Which of P, Q, G, T1 and T2 are needed: 6 electrons in 6 orbitals of maleimide with its N–H10 bond stretched to 1.45 Å

Maleimide (C₄H₃NO₂, SMILES O=C1C=CC(=O)N1, with its heavy atoms numbered from the left), with its N–H10 bond stretched from 1.01 to 1.45 Å. Bond lengths in Å: O1–C2 1.20; C2–N 1.38. We keep 6 electrons in 6 localized RHF/6-31G orbitals, and freeze the other 44. Filled in the mean field: 1 = σ(C2–N), 2 = σ(N–H10), 3 = π(O1–C2). Empty: 4 = σ*(N–H10), 5 = π*(O1–C2), 6 = σ*(C2–N).

H = Σ h_pq E_pq + ½ Σ (pq|rs)(E_pq E_rs − δ_qr E_ps), where E_pq = a_p†a_q + b_p†b_q, and a and b annihilate up and down electrons. Our bounds are for this finite model, defined by these rounded integrals, with h_pq = h_qp, (pq|rs) = (qp|rs) = (rs|pq) and all others zero. Repulsion integrals under 8 were replaced by their mean field. All energies are in millihartree.
h11 = −3320, h22 = −2685, h33 = −2255, h44 = −1972, h55 = −2059, h66 = −2136, h12 = −218, h14 = 25, h16 = 119, h24 = −381, h26 = 89, h35 = 127, h46 = 46
(11|11) = 776, (11|22) = 447, (11|33) = 341, (11|44) = 396, (11|55) = 452, (11|66) = 691, (22|22) = 644, (22|33) = 222, (22|44) = 577, (22|55) = 277, (22|66) = 424, (33|33) = 586, (33|44) = 205, (33|55) = 501, (33|66) = 381, (44|44) = 607, (44|55) = 249, (44|66) = 375, (55|55) = 534, (55|66) = 486, (66|66) = 677
(12|12) = 22, (14|14) = 22, (15|15) = 20, (16|16) = 166, (24|24) = 166, (26|26) = 21, (35|35) = 145, (36|36) = 10, (46|46) = 17, (56|56) = 31
(11|12) = 31, (11|14) = −34, (11|16) = −48, (11|24) = 130, (11|26) = −39, (11|35) = −89, (11|46) = 8, (22|12) = 23, (22|14) = 24, (22|16) = −106, (22|24) = 84, (22|35) = −31, (22|46) = 8, (33|12) = 8, (33|14) = −8, (33|16) = 66, (33|24) = 26, (33|26) = −15, (33|35) = 102, (33|46) = −9, (44|14) = 26, (44|16) = −91, (44|24) = −9, (44|35) = −25, (44|46) = 9, (55|14) = −17, (55|16) = 77, (55|24) = 53, (55|26) = −21, (55|35) = −15, (66|12) = 21, (66|14) = −30, (66|16) = −9, (66|24) = 124, (66|26) = −31, (66|35) = −84, (66|46) = 8
(12|14) = 13, (12|16) = −18, (12|24) = 23, (12|26) = −17, (12|46) = −12, (13|15) = −11, (13|36) = 8, (13|56) = −14, (14|24) = −15, (14|26) = −9, (14|35) = 8, (14|46) = −14, (15|36) = −12, (15|56) = 19, (16|24) = −54, (16|35) = −25, (16|46) = −17, (24|35) = −14, (24|46) = 11, (26|46) = 15, (36|56) = −15

We want the energy E of the lowest singlet to within 0.5. In which order should the standard conditions be added, and which make others redundant? The variational 2-RDM (two-electron reduced density matrix) lower bound, or bootstrap, is a semidefinite program. Its unknowns are the one- and two-body moments (expectation values), and it minimizes ⟨H⟩ under conditions that the true state meets. The moments that it finds, the minimizer, need not be those of any state. They can be taken real, and averaged over spin rotations and the changes of orbitals' signs that leave H unchanged. They obey the sum rules ⟨N⟩ = 6, ⟨E_pq N⟩ = 6⟨E_pq⟩ and ⟨S²⟩ = 0, with ⟨b_p†a_q S₊⟩ = 0 since S₊ = Σ a_p†b_p annihilates a singlet. The usual conditions are ⟨O†O⟩ ≥ 0 for every O that removes two electrons (the P condition), adds two (Q) or moves one (G), and each splits into a singlet and a triplet block by the spin of O. We start with Q alone. We leave aside doublet T2, which is by far the largest block. At each step we try several further conditions, and keep the cheapest that meets the target, or else the cheapest that gains at least three quarters as much as the best.

For orbital 1, say, α1 = a1†a1, β1 = b1†b1, α1′ = 1 − α1, n1 = E11, m1 = 2 − n1, S1 is its spin, and z1, s1 and d1 project on zero, single and double occupation. A configuration lists the number of electrons in each orbital. The upper bound comes from a trial state, here the lowest singlet eigenvector, at −10585.055. Its main configurations, with their weights rounded down, are 222000 94.1%, 220020 2.2%, 202200 2.1%, 022002 0.45%, 221010 0.21%, 112101 0.16%. Numbers are computed in floating point unless they are called proved. Proved bounds are rounded outwards. Unproved energies and gains can be off by 1 in their last digit, as we round them so that they add up. Working uses the printed numbers, an expectation value given without working uses the unrounded moments, and a 0 may be a small number rounded.

Step 1. Q alone gives −12272.610, which leaves a gap of 1687.555. We show a few of the moments, rounded, in units of 10⁻³. We mostly pick ones that differ a lot from the trial state's, or that a test below depends on.
moment | meaning | trial state | minimizer
d4 | σ*(N–H10) doubly occupied | 24 | −1808
d6 | σ*(C2–N) doubly occupied | 5 | −1848
n5 | electrons in π*(O1–C2) | 51 | 2000
n4n6 | electrons in σ*(N–H10) times electrons in σ*(C2–N) | 2 | 6000
S4·S6 | spin correlation of σ*(N–H10) and σ*(C2–N) | 0 | −1996
E42 | an electron from σ(N–H10) to σ*(N–H10) | −45 | 653
E61 | an electron from σ(C2–N) to σ*(C2–N) | −7 | −592
Against the trial state, the minimizer changes the terms of H that move no electrons by −960.81. Among the others, it saves most on moving an electron from σ(C2–N) to σ*(C2–N) (−468.06), then an electron from σ(N–H10) to σ*(N–H10) (−355.10).

To find the numbered tests, we scan thousands of simple inequalities at the minimizer, and pick a few that it breaks, favouring short ones with a large estimated gain.

(1) This tests the spins and occupations of σ*(N–H10) and σ*(C2–N) with the G operators u = a6†a4 and v = b6†b4.
⟨u†u⟩ = ⟨α4α6′⟩ = ⟨α4 − α4α6⟩ = −406 − 835 = −1241, which is already impossible
⟨v†v⟩ = ⟨β4β6′⟩ = ⟨β4 − β4β6⟩ = −406 − 835 = −1241, which is already impossible
⟨u†v⟩ = ⟨a4†b6†b4a6⟩ = 1331
For O = u − v, ⟨O†O⟩ = −1241 + (−1241) − 2(1331) = −5144, which is impossible. The trial state gives 51.

(2) This tests a diagonal element of P on σ*(N–H10), with u = a4b4.
⟨u†u⟩ = ⟨α4β4⟩ = −1808, which is impossible. The trial state gives 24.4.

Erdahl's T1 condition is ⟨O†O + OO†⟩ ≥ 0 for any sum O of products of three annihilators. The three-body terms cancel. T2 is like T1, but for products of a creator followed by two annihilators. Doublet or quartet limits O to that spin.
A condition's cost is its number of Lagrange multipliers: one for an equation or inequality, and r(r + 1)/2 for each spin block with r rows, which makes 2034 for P, Q and G. Its least eigenvalue is that of its matrix at the current minimizer, in the moments' units, with a row for each distinct product of operators. Its gain is the rise in the bound when we add it and solve again.
condition | cost | least eigenvalue | gain
singlet P | 231 | −1978 | 1392.665
triplet P | 120 | −500 | 861.815
singlet G | 666 | −5956 | 1671.215
triplet G | 666 | −2978 | 1524.465
doublet T1 | 2485 | −1989 | 1639.334
quartet T1 | 210 | −500 | 860.860
quartet T2 | 4095 | −2978 | 1629.528
We keep singlet P, and the gap falls to 294.890.

Step 2.
moment | meaning | trial state | minimizer
S2·S3 | spin correlation of σ(N–H10) and π(O1–C2) | 0 | −193
S4·S5 | spin correlation of σ*(N–H10) and π*(O1–C2) | 0 | −209
E61 | an electron from σ(C2–N) to σ*(C2–N) | −7 | 52
E42n6 | an electron from σ(N–H10) to σ*(N–H10), times electrons in σ*(C2–N) | 0 | −948
E62E46 | electrons from σ(N–H10) to σ*(C2–N) and from σ*(C2–N) to σ*(N–H10) | 0 | 951
With K = n4 + n5 + n6 electrons excited, ⟨K(K − 1)⟩/⟨K⟩ would be 1 for double excitations alone. It is 1.04 in the trial state and 1.80 in the minimizer, whose excitations come in larger bunches.

(3) This tests the amplitude for moving an electron from σ(N–H10) to σ*(N–H10) with the P operators u = a2a6, v = a4a6 and w = a1a4.
⟨u†u⟩ = ⟨α2α6⟩ = ⟨α6 − α2′α6⟩ = 53 − 31 = 22
⟨v†v⟩ = ⟨α4α6⟩ = 33
⟨w†w⟩ = ⟨α1α4⟩ = ⟨α4 − α1′α4⟩ = 133 − 11 = 122
⟨u†v⟩ = ⟨a4†a2α6⟩ = −317
⟨u†w⟩ = ⟨a2†a6†a4a1⟩ = 69
⟨v†w⟩ = ⟨−a6†a1α4⟩ = −233
For O = 2u + 2v + w, ⟨O†O⟩ = 4(22) + 4(33) + 122 + 8(−317) + 4(69) + 4(−233) = −2850, which is impossible. The trial state gives 70.

(4) This tests the amplitude for moving an electron from σ(N–H10) to σ*(N–H10) with the T2 operators u = b2†a2b4 and v = β6a2, writing (u,v) for ⟨u†v + vu†⟩.
(u,u) = ⟨α2β2′β4 + α2′β2β4′⟩ = ⟨α2′ − α2′β2′ − α2′β4 + β2′β4⟩ = 124 − 40 − 119 + 119 = 84
(v,v) = ⟨α2β6 + α2′β6⟩ = ⟨β6⟩ = 53
(u,v) = ⟨−b4†b2β6⟩ = 317
For O = u − v, (O,O) = 84 + 53 − 2(317) = −497, which is impossible. The trial state gives 10.3.

condition | cost | least eigenvalue | gain
triplet P | 120 | −328 | 180.251
singlet G | 666 | −969 | 286.695
triplet G | 666 | −204 | 182.765
doublet T1 | 2485 | −524 | 284.458
quartet T1 | 210 | −341 | 214.539
quartet T2 | 4095 | −568 | 285.016
We keep singlet G, and the gap falls to 8.195.

Step 3. The unit is now 10⁻⁴.
moment | meaning | trial state | minimizer
d6 | σ*(C2–N) doubly occupied | 49 | 91
m3n4 | holes in π(O1–C2) times electrons in σ*(N–H10) | 38 | 807
n4n5 | electrons in σ*(N–H10) times electrons in π*(O1–C2) | 38 | 806
S1·S6 | spin correlation of σ(C2–N) and σ*(C2–N) | −13 | −29
E61² | a pair from σ(C2–N) to σ*(C2–N) | −1385 | −1871
⟨K(K − 1)⟩/⟨K⟩ is 2.88, against 1.04 in the trial state.

(5) An odd number of electrons in σ(C2–N) leaves a net spin. With Y = m1 − 1 and T = S1 + 2 S6, Y + 2Tz is odd, so its square is at least 1, and averaging over rotations gives 3Y² + 4T² ≥ 3.
⟨Y²⟩ = ⟨1 − m1 + 2 z1⟩ = 10000 − 199 + 2(98) = 9997
⟨T²⟩ = ⟨¾ s1 + 3 s6 + 4 S1·S6⟩ = ¾(4) + 3(−24) + 4(−29) = −185
⟨3Y² + 4T² − 3⟩ = 3(9997) + 4(−185) − 30000 = −749, which is impossible. The trial state gives 103.

(6) This tests the amplitude for moving two electrons from σ(C2–N) and π(O1–C2) to π*(O1–C2) and σ*(C2–N) with the T2 operators u = b6†a1a6 and v = b3†a5a6.
(u,u) = ⟨α1α6β6′ + α1′α6′β6⟩ = ⟨α6 − α1′α6 + α1′β6 − α6β6⟩ = 79 − 92 + 73 − 91 = −31, which is already impossible
(v,v) = ⟨β3′α5α6 + β3α5′α6′⟩ = ⟨1 − β3′ − α5 − α6 + β3′α5 + β3′α6 + α5α6⟩ = 10000 − 268 − 268 − 79 + 248 + 69 + 62 = 9764
(u,v) = ⟨−a5†b6†b3a1⟩ = −394
For O = 20u + v, (O,O) = 400(−31) + 9764 + 40(−394) = −18396, which is impossible. The trial state gives 6719.

condition | cost | least eigenvalue | gain
triplet P | 120 | −21 | 0.731
triplet G | 666 | −280 | 4.356
doublet T1 | 2485 | −241 | 6.955
quartet T1 | 210 | −26 | 1.220
quartet T2 | 4095 | −308 | 6.932
The last addition has cut the gain of triplet P from 180.251 to 0.731. We keep doublet T1, and the gap falls to 1.240.

Step 4.
moment | meaning | trial state | minimizer
m2n5 | holes in σ(N–H10) times electrons in π*(O1–C2) | 36 | 343
m3n4 | holes in π(O1–C2) times electrons in σ*(N–H10) | 38 | 367
n4n5 | electrons in σ*(N–H10) times electrons in π*(O1–C2) | 38 | 365
E51E63 | electrons from σ(C2–N) to π*(O1–C2) and from π(O1–C2) to σ*(C2–N) | 172 | 352
E61E42 | electrons from σ(C2–N) to σ*(C2–N) and from σ(N–H10) to σ*(N–H10) | 769 | 820
Against the trial state, the minimizer changes the terms of H that move no electrons by +1.90. Among the others, it saves most on moving two electrons from σ(C2–N) and π(O1–C2) to π*(O1–C2) and σ*(C2–N) (−0.64), then two electrons from σ(C2–N) and σ(N–H10) to σ*(N–H10) and σ*(C2–N) (−0.62), then a pair from σ(C2–N) to σ*(C2–N) (−0.53).
⟨K(K − 1)⟩/⟨K⟩ is 1.68, against 1.04 in the trial state.

condition | cost | least eigenvalue | gain
triplet P | 120 | 0.23 | 0.000
triplet G | 666 | −15 | 0.287
quartet T1 | 210 | −0.71 | 0.008
quartet T2 | 4095 | −2.8 | 0.136
We keep triplet G, and the gap falls to 0.953.

Step 5.
moment | meaning | trial state | minimizer
m2n5 | holes in σ(N–H10) times electrons in π*(O1–C2) | 36 | 339
m3n4 | holes in π(O1–C2) times electrons in σ*(N–H10) | 38 | 361
n4n5 | electrons in σ*(N–H10) times electrons in π*(O1–C2) | 38 | 362
E53² | a pair from π(O1–C2) to π*(O1–C2) | −3025 | −3058
E61E42 | electrons from σ(C2–N) to σ*(C2–N) and from σ(N–H10) to σ*(N–H10) | 769 | 824
⟨K(K − 1)⟩/⟨K⟩ is 1.62, against 1.04 in the trial state.

condition | cost | least eigenvalue | gain
triplet P | 120 | 0.03 | 0.000
quartet T1 | 210 | −0.67 | 0.007
quartet T2 | 4095 | −1.9 | 0.077
We keep quartet T2, and the gap falls to 0.876.

We stop here, at our limit of five steps.

The bound falls short of the target.

T2′ extends T2 by letting each of its two squares add its own single annihilators, on any of the same orbitals, to O.
We are left with singlet Q, triplet Q, singlet P, singlet G, doublet T1, triplet G and quartet T2, which cost 8494 and leave 0.876. For comparison, P, Q and G leave 3.790, and all nine blocks leave 0.865. Adding all of T2′ to those, at a cost of 30201, would leave 0.052.

For the conditions that we kept, the Lagrange multipliers write H as a constant plus terms with nonnegative expectation values (a sum-of-squares certificate, too long to print). Rounding them and the trial state, checking in exact arithmetic and rounding the result outwards proves −10585.931 ≤ E ≤ −10585.054.
Evaluating the certificate in the trial state shows where the remaining gap is, rounded so as to add up: 0.028 in singlet Q, 0.010 in triplet Q, 0.013 in singlet P, 0.321 in singlet G, 0.098 in doublet T1, 0.014 in triplet G and 0.392 in quartet T2.